A sum of squares for the XY model in a field on an infinite chain of period two

Each site has a spin ½ with Pauli matrices X, Y, Z, and a string is a product of these. H is the sum of h over all shifts of the site numbers by multiples of 2. Enclose the ground-state energy per cell, e₀, for
  (a) h = 3X₁X₂ + X₂X₃ + 2Y₁Y₂ + 2Y₂Y₃ − 2X₁ − X₂
  (b) h = −X₁X₂ − 2X₂X₃ − 2Y₁Y₂ − 4Y₂Y₃ − 2X₁ − X₂

Bounds are rounded outwards (lower ones down, upper ones up). Unless stated otherwise, percentages come from the rounded numbers as printed.

(a) Giving each term its own lowest eigenvalue, e₀ ≥ −11. The aim is to write the energy as a constant plus squares A†A, whose means cannot be negative. H is unchanged by shifts. Average the ground state over them, and write ≃ between operators that then have equal means. In A†A, two strings with real coefficients leave a cross term only if they commute, and a relative factor i reverses that. Take
  A₁ = X₂ + 2X₃ + 2iZ₃Y₄
    A₁†A₁ = 9 + 4X₂X₃ + 8Y₃Y₄ ≃ 9 + 4X₂X₃ + 8Y₁Y₂
  A₂ = 5 + 2Y₂Y₃ + 3X₃X₄ − 2X₃
    A₂² = 42 + 20Y₂Y₃ + 30X₃X₄ − 20X₃ − 12X₄ ≃ 42 + 20Y₂Y₃ + 30X₁X₂ − 20X₁ − 12X₂
Let W = 5A₁†A₁ + 2A₂², and compare it with the energy term by term:
operator | coefficient in W | in 20h
X₁X₂ | 2·30 = 60 | 60
X₂X₃ | 5·4 = 20 | 20
Y₁Y₂ | 5·8 = 40 | 40
Y₂Y₃ | 2·20 = 40 | 40
X₁ | 2·(−20) = −40 | −40
X₂ | 2·(−12) = −24 | −20
1 | 5·9 + 2·42 = 129 | 0
So 20h ≃ W − 129 + 4X₂. As ⟨W⟩ ≥ 0 and no string's mean exceeds 1 in size, e₀ ≥ (−129 − 4)/20 = −6.65.

For an upper bound, start from the uniform mixture with X₁ = 1, X₁X₂ = −1, repeated every two sites. With c = cos θ and s = sin θ, U = exp(iθG/2) has U†PU = cP + i·sPG if P anticommutes with G. Apply U, with all its repeats, in turn for
  G = Z₁Y₂, c₁ = 4/5, s₁ = 3/5
  G = Y₂Z₃, c₂ = 40/41, s₂ = 9/41
Only products of the fixed strings have nonzero means in the starting state, so ⟨X₁X₂⟩ = −c₂² = −1600/1681, ⟨X₂X₃⟩ = −c₁² = −16/25, ⟨Y₁Y₂⟩ = −s₁c₂ = −24/41, ⟨Y₂Y₃⟩ = −c₁s₂ = −36/205, ⟨X₁⟩ = c₁c₂ = 32/41, ⟨X₂⟩ = −c₁c₂ = −32/41. This gives ⟨h⟩ = 3·(−1600/1681) − 16/25 + 2·(−24/41) + 2·(−36/205) − 2·(32/41) + 32/41 ≤ −5.7978.

Hence −6.65 ≤ e₀ ≤ −5.7978, a gap of 15% of the trial energy's depth below the spectrum's mean (at 0). A ring of 12 sites gives −5.971 (uncertified). Of the unrounded lower bound's slack in that ring, in shares rounded to add up, the squares in turn hold 50%, 41%, and the leftover terms 9%.

(b) Term by term, e₀ ≥ −12. Average as before. Take
  A₁ = 9 − 7X₂X₃ − Y₃Y₄ + 2iZ₁Y₂ + Z₃Z₄ − 3Y₂Y₄ − Y₃Y₅
    A₁†A₁ = 146 − 126X₂X₃ − 18Y₃Y₄ + 18Z₃Z₄ − 54Y₂Y₄ − 18Y₃Y₅ + 28Z₁Z₂X₃ + 2X₃X₄ + 6Y₂Y₃ + 2Y₄Y₅ + 6Y₂Y₃Y₄Y₅ ≃ 146 − 126X₂X₃ − 18Y₁Y₂ + 18Z₁Z₂ − 54Y₂Y₄ − 18Y₁Y₃ + 28Z₁Z₂X₃ + 2X₁X₂ + 8Y₂Y₃ + 6Y₂Y₃Y₄Y₅
  A₂ = 3Y₂ − 6Y₃ + 2Y₄ − 3iZ₃ − iZ₃X₄ + iZ₄X₅
    A₂†A₂ = 60 − 36Y₂Y₃ + 12Y₂Y₄ − 24Y₃Y₄ − 36X₃ − 12X₃X₄ − 4Z₃Z₄ − 4X₄X₅ + 6X₄ − 6Z₃Z₄X₅ ≃ 60 − 36Y₂Y₃ + 12Y₂Y₄ − 24Y₁Y₂ − 36X₁ − 12X₁X₂ − 4Z₁Z₂ − 4X₂X₃ + 6X₂ − 6Z₁Z₂X₃
  A₃ = Y₁ − 8Y₂ + 6Y₃ − 4iZ₂ − iX₁Z₂
    A₃†A₃ = 118 − 16Y₁Y₂ + 12Y₁Y₃ − 2Z₁Z₂ − 96Y₂Y₃ − 64X₂ − 16X₁X₂ + 8X₁
Let W = 3A₁†A₁ + 14A₂†A₂ + 5A₃†A₃:
operator | in W | in 240h
X₁X₂ | 3·2 + 14·(−12) + 5·(−16) = −242 | −240
X₂X₃ | 3·(−126) + 14·(−4) = −434 | −480
Y₁Y₂ | 3·(−18) + 14·(−24) + 5·(−16) = −470 | −480
Y₂Y₃ | 3·8 + 14·(−36) + 5·(−96) = −960 | −960
X₁ | 14·(−36) + 5·8 = −464 | −480
X₂ | 14·6 + 5·(−64) = −236 | −240
Z₁Z₂ | 3·18 + 14·(−4) + 5·(−2) = −12 | 0
Y₂Y₄ | 3·(−54) + 14·12 = 6 | 0
Y₁Y₃ | 3·(−18) + 5·12 = 6 | 0
Z₁Z₂X₃ | 3·28 + 14·(−6) = 0 | 0
Y₂Y₃Y₄Y₅ | 3·6 = 18 | 0
1 | 3·146 + 14·60 + 5·118 = 1868 | 0
So 240h ≃ W − 1868 + 2X₁X₂ − 46X₂X₃ − 10Y₁Y₂ − 16X₁ − 4X₂ + 12Z₁Z₂ − 6Y₂Y₄ − 6Y₁Y₃ − 18Y₂Y₃Y₄Y₅. Thus e₀ ≥ (−1868 − 2 − 46 − 10 − 16 − 4 − 12 − 6 − 6 − 18)/240 = −497/60 ≥ −8.2834.

For an upper bound, start from the state with X₁ = X₂ = 1, repeated every two sites. Apply U, with all its repeats, in turn for
  G = Y₂Z₃, c₁ = 21/29, s₁ = −20/29
  G = Y₁Z₂, c₂ = 40/41, s₂ = −9/41
Then ⟨X₁X₂⟩ = c₁² = 441/841, ⟨X₂X₃⟩ = c₂² = 1600/1681, ⟨Y₁Y₂⟩ = −c₁s₂ = 189/1189, ⟨Y₂Y₃⟩ = −s₁c₂ = 800/1189, ⟨X₁⟩ = ⟨X₂⟩ = c₁c₂ = 840/1189. This gives ⟨h⟩ = −441/841 − 2·(1600/1681) − 2·(189/1189) − 4·(800/1189) − 2·(840/1189) − 840/1189 ≤ −7.5566.

Hence −8.2834 ≤ e₀ ≤ −7.5566, a gap of 9.6% of the trial energy's depth below the spectrum's mean (at 0). A ring of 12 sites gives −7.810. The squares hold 28%, 16%, 13%, and the leftover terms 43%.